BHe⁶⁺ at a bond length of 6, lowest δ state: a short moment bootstrap, with its complete proof

An electron moves around two fixed nuclei on the z axis: A, of charge 5, at z = −3, and B, of charge 2, at z = 3. The boron nucleus is A, not B. The electron's distances are a from A and b from B. E is the lowest level with angular momentum 2 about the z axis. In atomic units, without the constant Coulomb energy between A and B,
  H = −∇²/2 + V, with V = −5/a − 2/b.
A large variational calculation gives E ≈ −1.71219 (computed), and the continuum for this symmetry starts at 0. The task is to bound E from both sides without a basis set, by a proof that can be checked by hand.

Use the prolate spheroidal coordinates λ = (a + b)/6 and μ = (a − b)/6, and let p = λ² − μ², so that λ ≥ 1, −1 ≤ μ ≤ 1 and V = μ/p − 7λ/(3p). The lowest state is unique and has no nodes beyond those that its symmetry forces, so it is χ times a function of λ and μ, where χ = (x + iy)². As ∇²χ = 0, ∇²(χf) = χΔf, where Δf = ∇²f + 2∇χ·∇f/χ. Then
  |∇λ|² = (λ² − 1)/(9p), |∇μ|² = (1 − μ²)/(9p), ∇λ·∇μ = 0, Δλ = 2λ/(3p), Δμ = −2μ/(3p).

Let ψ be the lowest state, ⟨X⟩ the mean of X with weight |ψ|², and g = ∇ ln(ψ/χ). For any function f, ⟨f(H − E)⟩ = 0, which after integrating by parts reads
  ⟨f|g|²/2 + f(V − E) − Δf/4⟩ = 0.
For any vector field Y, integrating by parts gives
  ⟨Y·g + div Y/2⟩ = 0,
where div includes the weight |χ|², so that div(h∇v) = ∇h·∇v + hΔv. Here Y and ∇f must stay bounded near the charges, have no jumps, and grow at most like a power, so that no boundary term is left. The bootstrap keeps a few of these identities, forgets that they come from a wave function, and allows any probability distribution of the configuration and of g that satisfies them. The bound is the lowest energy of any allowed distribution. An identity that this distribution already satisfies can't improve it alone. One that it violates may not either, if other distributions tie with it. To prove a bound, add the identities with multipliers, so that f and Y become sums. Completing the square in g gives
  ⟨f(V − E) − Δf/4 + div Y/2 − |Y|²/(2f)⟩ ≤ 0, provided that f ≥ 0.
So if the function in these brackets is nowhere negative with E₀ in place of E, then (E − E₀)⟨f⟩ ≥ 0, and E ≥ E₀. “Proved” means that this was verified rigorously for all configurations by Bernstein subdivision. Proved bounds are rounded outwards, the window comes from the printed bounds, and its percentage is rounded up. Limits are for ε → 0⁺, and a vanishing probability can still add to a mean that is large there. The distributions are rounded, so they meet even the kept identities only to within about 3% of their terms.

Each round scans a list of 12 simple identities for single additions, taking each f with its matching Y. It also looks for groups, by adding all the identities up to some degree and, if they gain, dropping the least useful in turn. It sets aside additions that gain too little, are numerically doubtful, or would bring more than 6 new identities or 9 in all. Of the rest it keeps the one with the largest estimate of ln(old gap/new gap)/(n + 1), even if another has a better bound. Here n is the number of identities added, and the gap is to the computed E. Any other additions shown are picked afterwards, and only if their bounds are worse and don't nearly tie. The tests on the distributions also come afterwards, and play no part in the choice.

Start with (1) and (2):
  (1) f = 1: ⟨|g|²⟩/2 + ⟨μ/p⟩ − 7⟨λ/p⟩/3 − E = 0.
  (2) Y = ∇λ: ⟨∇λ·g⟩ + ⟨λ/p⟩/3 = 0.
With f = 1 and Y = 10∇λ, E ≥ −5.6 is proved.
The allowed distribution with the lowest energy is about this one (computed), which no wave function has:
  probability 1 at λ = 1/ε + 1, μ = 0 (far away, in the midplane), with g = −10∇λ
  probability 6.7ε at λ = 1, μ = ε − 1 (at A), with g = −10∇λ

Round 1. Some of the candidate identities, tested on this distribution with E = −5.6:
  (3) Y = μ∇μ: ⟨μ∇μ·g⟩ + ⟨1/p⟩/18 − 7⟨μ²/p⟩/18 = 0.
    Here the left side is 0 + 0.19 − 1.30 ≈ −1.11.
  (4) Y = ∇μ: ⟨∇μ·g⟩ − ⟨μ/p⟩/3 = 0.
    Here the left side is 0 + 1.12 ≈ 1.12.
  (5) f = λ: ⟨λ|g|²⟩/2 − ⟨λ/p⟩/6 − 7⟨λ²/p⟩/3 + ⟨λμ/p⟩ − E⟨λ⟩ = 0.
    Here the left side tends to +∞.
  (6) Y = λ∇λ: ⟨λ∇λ·g⟩ + 7⟨λ²/p⟩/18 − ⟨1/p⟩/18 = 0.
    Here the left side tends to −∞.
Adding identities to those kept so far would give (computed):
  (3): E ≥ −1.8
  (4): E ≥ −2.7
  (5) and (6): E ≥ −5.1
Keep (3). With f = 1 and Y = 5.4∇λ − 6μ∇μ, E ≥ −1.843 is proved.
The allowed distribution with the lowest energy is about this one (computed), which no wave function has:
  probability 1 at λ = 1.31, μ = −0.75 (1.7 from A), with g = −5.4∇λ − 4.5∇μ

Round 2. Some of the candidate identities, tested on this distribution with E = −1.843:
  (7) f = μ: ⟨μ|g|²⟩/2 + ⟨μ/p⟩/6 − 7⟨λμ/p⟩/3 + ⟨μ²/p⟩ − E⟨μ⟩ = 0.
    Here the left side is −1.07 − 0.11 + 1.99 + 0.49 − 1.38 ≈ −0.08.
  (8) Y = μ∇λ: ⟨μ∇λ·g⟩ + ⟨λμ/p⟩/3 = 0.
    Here the left side is 0.279 − 0.284 ≈ −0.005.
  (5) as above.
    Here the left side is 1.88 − 0.19 − 3.47 − 0.85 + 2.41 ≈ −0.22.
  (6) as above.
    Here the left side is −0.488 + 0.579 − 0.048 ≈ 0.043.
  (9) f = μ²: ⟨μ²|g|²⟩/2 − ⟨1/p⟩/18 + 7⟨μ²/p⟩/18 − 7⟨λμ²/p⟩/3 + ⟨μ³/p⟩ − E⟨μ²⟩ = 0.
    Here the left side is 0.81 − 0.05 + 0.19 − 1.49 − 0.37 + 1.04 ≈ 0.13.
  (10) Y = μ²∇λ: ⟨μ²∇λ·g⟩ + ⟨λμ²/p⟩/3 = 0.
    Here the left side is −0.210 + 0.213 ≈ 0.003.
  (4) as above.
    Here the left side is −0.190 + 0.217 ≈ 0.027.
Adding identities to those kept so far would give (computed):
  (7) and (8): E ≥ −1.796
  (5) and (6): E ≥ −1.837
  (9) and (10): E ≥ −1.757
  (4): E ≥ −1.752
Keep (4). The optimum is near f = 1 and Y = 5.25∇λ + (3.21 − 2.02μ)∇μ.
The search goes on, and adds identities in two more rounds. A short proof is then sought for each round in turn, from the last back, and this is the latest round that gives one. The best bound proved along the way, by Bernstein subdivision, is E ≥ −1.7181, with f = 1 + 0.54λ − 1.44μ and Y = (5.027 + 3λ − 7.7μ)∇λ + (2.63 + 3λ − 8.12μ)∇μ.

For a short proof, settle for E₀ = −1.76. Try larger and larger scales for the multipliers, rounding them to whole numbers one at a time and optimizing the rest again. The shortest proof found has f = 8 and Y = 42∇λ + (26 − 17μ)∇μ. Then
  Δf = 0
  div Y = −(17 − 252λ + 156μ − 119μ²)/(9p)
  |Y|² = 196(λ² − 1)/p + (1 − μ²)(26 − 17μ)²/(9p)
  U = f(V − E₀) − Δf/4 + div Y/2 = (6336p − 25(17 + 84λ + 12μ − 119μ²))/(450p)
No term of f is negative, so it remains to show that 2fU ≥ |Y|². Multiply by D = 225(λ² − μ²), which is positive:
  2DU = −425 − 2100λ − 300μ + 6336λ² − 3361μ²
  D|Y|² = −27200 − 22100μ + 44100λ² − 9675μ² + 22100μ³ − 7225μ⁴
  N = D(2fU − |Y|²) = 23800 − 16800λ + 19700μ + 6588λ² − 17213μ² − 22100μ³ + 7225μ⁴
N/(Df²) is lowest near λ = 1.3, μ = −0.71, so try simple squares, including some that are small there, along with factors that can't be negative in any configuration, and choose among them by linear programming:
  N = 370(1 − μ)(5 + 7μ)² + 604(4 − 3λ)² + 146(5 + 2μ − 7μ²)² + 1152(λ − 1)² + (1 + μ)²(65 + 59μ²) + 19 + 69μ² + 12μ⁴
In the final forms, every term is a product of squares and of factors that are nonnegative in the allowed ranges, so N ≥ 0 everywhere, and E ≥ −1.76.

For an upper bound, try ψ = χP exp(−S), with S = αλ and P a polynomial. With the parameters optimized (computed), a constant polynomial gives −1.2299. Add up to three more terms, one at a time, for as long as each closes at least 5% of the gap to the computed E and leaves the working short.
For the first of them, 10 candidates are tried. The best, and a few of those that do clearly worse, would give:
  λ²μ²: −1.2695
  μ: −1.4204
  μ²: −1.2741
Keep μ.
The other nine are tried for the next term, and are listed in the same way:
  λμ: −1.4204
  λμ²: −1.5685
  μ²: −1.5735
  λ²: −1.4204
  λ³: −1.4204
Keep μ².
The other eight are tried for the next term, and are listed in the same way:
  λ: −1.5735
  μ⁴: −1.5818
  μ³: −1.6616
Keep μ³.

Take S = 5λ and P = 1 − 4μ + 21μ² − 26μ³. By the variational principle E ≤ ⟨WP² + |∇P|²/2⟩/⟨P²⟩, where ⟨X⟩ is now the mean of X with weight |χ|² exp(−2S). Here
  W = V + ΔS/2 − |∇S|²/2 = (25 − 12λ + 18μ − 25λ²)/(18p)
  P² = 1 − 8μ + 58μ² − 220μ³ + 649μ⁴ − 1092μ⁵ + 676μ⁶
  |∇P|²/2 = 2(4 − 84μ + 593μ² − 1554μ³ + 924μ⁴ + 1638μ⁵ − 1521μ⁶)/(9p)
The volume element times |χ|² is proportional to (1 − μ²)²(λ² − 1)²(λ² − μ²), with μ from −1 to 1 and λ from 1 to ∞. Every integrand is then a polynomial times exp(−kλ), and the integrals Aₙ of λⁿ exp(−kλ) obey Aₙ = A₀ + nAₙ₋₁/k.
With the exact means, ⟨P²⟩ ≈ 44.5409 and ⟨WP² + |∇P|²/2⟩ ≈ −73.9146, which proves E ≤ −1.6594.

Together, −1.76 ≤ E ≤ −1.6594, a window of 0.1006. The continuum for this symmetry starts at 0, so the state is bound, and the window is at most 6.1% of its binding energy.